Fermions at fillings 2/7, 1/2 and 2/3 of the lowest Landau level, with V₃ = 1 and V₅ = 0.5

Spin-polarized fermions on the infinite plane are confined to the lowest Landau level, with ν particles per flux quantum. A pair with relative angular momentum m costs Vₘ, with V₃ = 1 and V₅ = 0.5, and all others zero. We bound e, the least energy per particle, in this projected model.

Bounds are rounded outwards: lower ones down, and upper ones (the trial states' energies) up. Gaps and percentages come from the printed numbers.

The guiding centres Rⱼ have a structure factor s = ⟨|Σⱼ exp(ik·Rⱼ)|²⟩/N ≥ 0, averaged over angles and without the mean density's peak. Write x = k² and [f] = ∫s f exp(−x/2) dx. A particle has on average aₘ = 2ν − 2(−1)ᵐ + [Lₘ] ≥ 0 partners of relative angular momentum m, with Laguerre's Lₘ(x). The statistics make aₘ = 0 for even m. Pairs of holes can't be negative in number either, so aₘ ≥ 8 − 4/ν for odd m. With U = L₃ + 0.5L₅ = 3/2 − (11/2)x + 4x² − x³ + (5/48)x⁴ − (1/240)x⁵, e = ½ΣVₘaₘ = 1.5ν + 1.5 + [U]/2. Since s ≥ 0, any W ≤ U has [W] ≤ [U]. A certificate is a W whose moment the constraints bound from below. Interval arithmetic proves each inequality for all x > 0.

Those are the pair constraints. For three-fermion operators O, ⟨O†O + OO†⟩ ≥ 0 gives matrix conditions on the same unknowns. T2 is for a pair with odd m and a hole with angular momentum j about it, up to some m + j. Its diagonal is aₘ/4 + [ψ] ≥ 1, where ψ = 2(i!/(i + l)!) xˡ Lᵢ⁽ˡ⁾(x)² exp(−x/2), i = min(m, j) and l = |m − j|. T1 is for three particles, up to some total angular momentum, and starts with 3a₁ + a₃ ≥ 16 − 16/(3ν).

ν = 2/7. No short certificate was found that gains much.

ν = 1/2. Use T2 for m = 1 and j = 1, with ψ = 2(1 − x)² exp(−x/2). The optimum with pair constraints alone violates it, with a₁/4 + [ψ] = 0.762.
W = −1.83L₀ + 0.56L₁ − 0.81L₂ − 0.8L₄ + 0.07L₅ − 0.18L₆ + 2.24ψ = −2.99 + 4.99x − 7.61x²/2 + 6.1x³/6 − 3.15x⁴/24 + 1.01x⁵/120 − 0.18x⁶/720 + 2.24ψ ≤ U

x | 0.5 | 1.1 | 2 | 4 | 6.7 | 10 | 15
U | −0.369 | −0.895 | 0.033 | 1.900 | −2.901 | −28.50 | −447
W | −0.455 | −0.905 | −0.295 | 0.608 | −2.944 | −35.31 | −453

So [W] = −6.26 + 5.98ν + 0.07a₅ + 2.24(a₁/4 + [ψ] − 1), and e ≥ 2.25 − 1.635 = 0.615.

ν = 2/3. Take W = U.

So [W] = −2 + (a₃ − 2) + 0.5(a₅ − 2), and e ≥ 2.5 − 1 = 1.5.

Upper bounds come from Hartree–Fock states. Uniform occupation gives 2νΣVₘ, and each density wave adds its direct energy less its exchange. Laughlin's 1/p state has aₘ = 0 for m < p, so its energy is at most the largest that the constraints then allow. Each crystal starts as named and is iterated towards self-consistency, which changes its pattern where marked. One crystal that converged poorly is left out.

State | ν = 2/7 | ν = 1/2 | ν = 2/3
uniform occupation | 0.858 | 1.500 | 2.000
stripes | 0.459 (period 6.3) | 1.032 (period 6.6) | 1.772 (period 6.5)
triangular crystal of 2-particle bubbles | 0.219 | 1.386 | 1.729 (of holes)
triangular crystal of 3-particle bubbles | 0.300 | 1.186 | 1.707 (of holes)
Laughlin fluid | 2.013 (1/3 with quasiholes) | – | –
triangular Wigner crystal | – | 1.782 | 2.021 (of holes, relaxed to another pattern)
domains of Laughlin's 1/3 and 2/3 | – | 2.341 | 2.506

Optimized lower bounds follow, first from the pair constraints up to a given m, and last with one group of them left out.

Constraints | ν = 2/7 | ν = 1/2 | ν = 2/3 | Time
m ≤ 5 | 0 | 0 | 1.500 | <0.01 s
m ≤ 7 | 0 | 0.378 | 1.500 | 0.04 s
m ≤ 11 | 0 | 0.406 | 1.500 | 0.04 s
m ≤ 15 | 0 | 0.412 | 1.500 | 0.05 s
m ≤ 19 | 0 | 0.413 | 1.500 | 0.07 s
pairs and T1 to 15 | 0 | 0.727 | 1.500 | 0.2 s
pairs and T2 to 4 | 0 | 0.635 | 1.500 | 0.09 s
pairs and T2 to 10 | 0 | 0.757 | 1.539 | 0.2 s
pairs and T1 to 15 and T2 to 16 | 0 | 0.834 | 1.545 | 1.2 s
m ≤ 19 without aₘ ≥ 0 | −0.722 | 0.395 | 1.499 | –
m ≤ 19 without hole pairs | – | – | 1.263 | –

With gaps relative to the best trial energy:
At ν = 2/7, 0 ≤ e ≤ 0.219 (100%); these constraints give only the trivial lower bound.
At ν = 1/2, 0.834 ≤ e ≤ 1.032 (19%); T1 and T2 close 68% of the gap that pairs leave.
At ν = 2/3, 1.545 ≤ e ≤ 1.707 (9.5%); T1 and T2 close 22% of the gap that pairs leave.

The first amplitudes at the relaxations' optima are uncertified. They're left out for ν = 2/7.

m | 1 | 3 | 5 | 7
ν = 1/2: aₘ with pair constraints | 2.30 | 0.57 | 0.50 | 4.55
with T1 and T2 | 2.06 | 1.29 | 0.77 | 3.30
in the best trial state | 2.07 | 1.33 | 1.47 | 1.80
ν = 2/3: aₘ with pair constraints | 3.22 | 2.00 | 2.00 | 2.23
with T1 and T2 | 2.66 | 2.09 | 2.00 | 3.49
in the best trial state | 2.75 | 2.30 | 2.23 | 2.47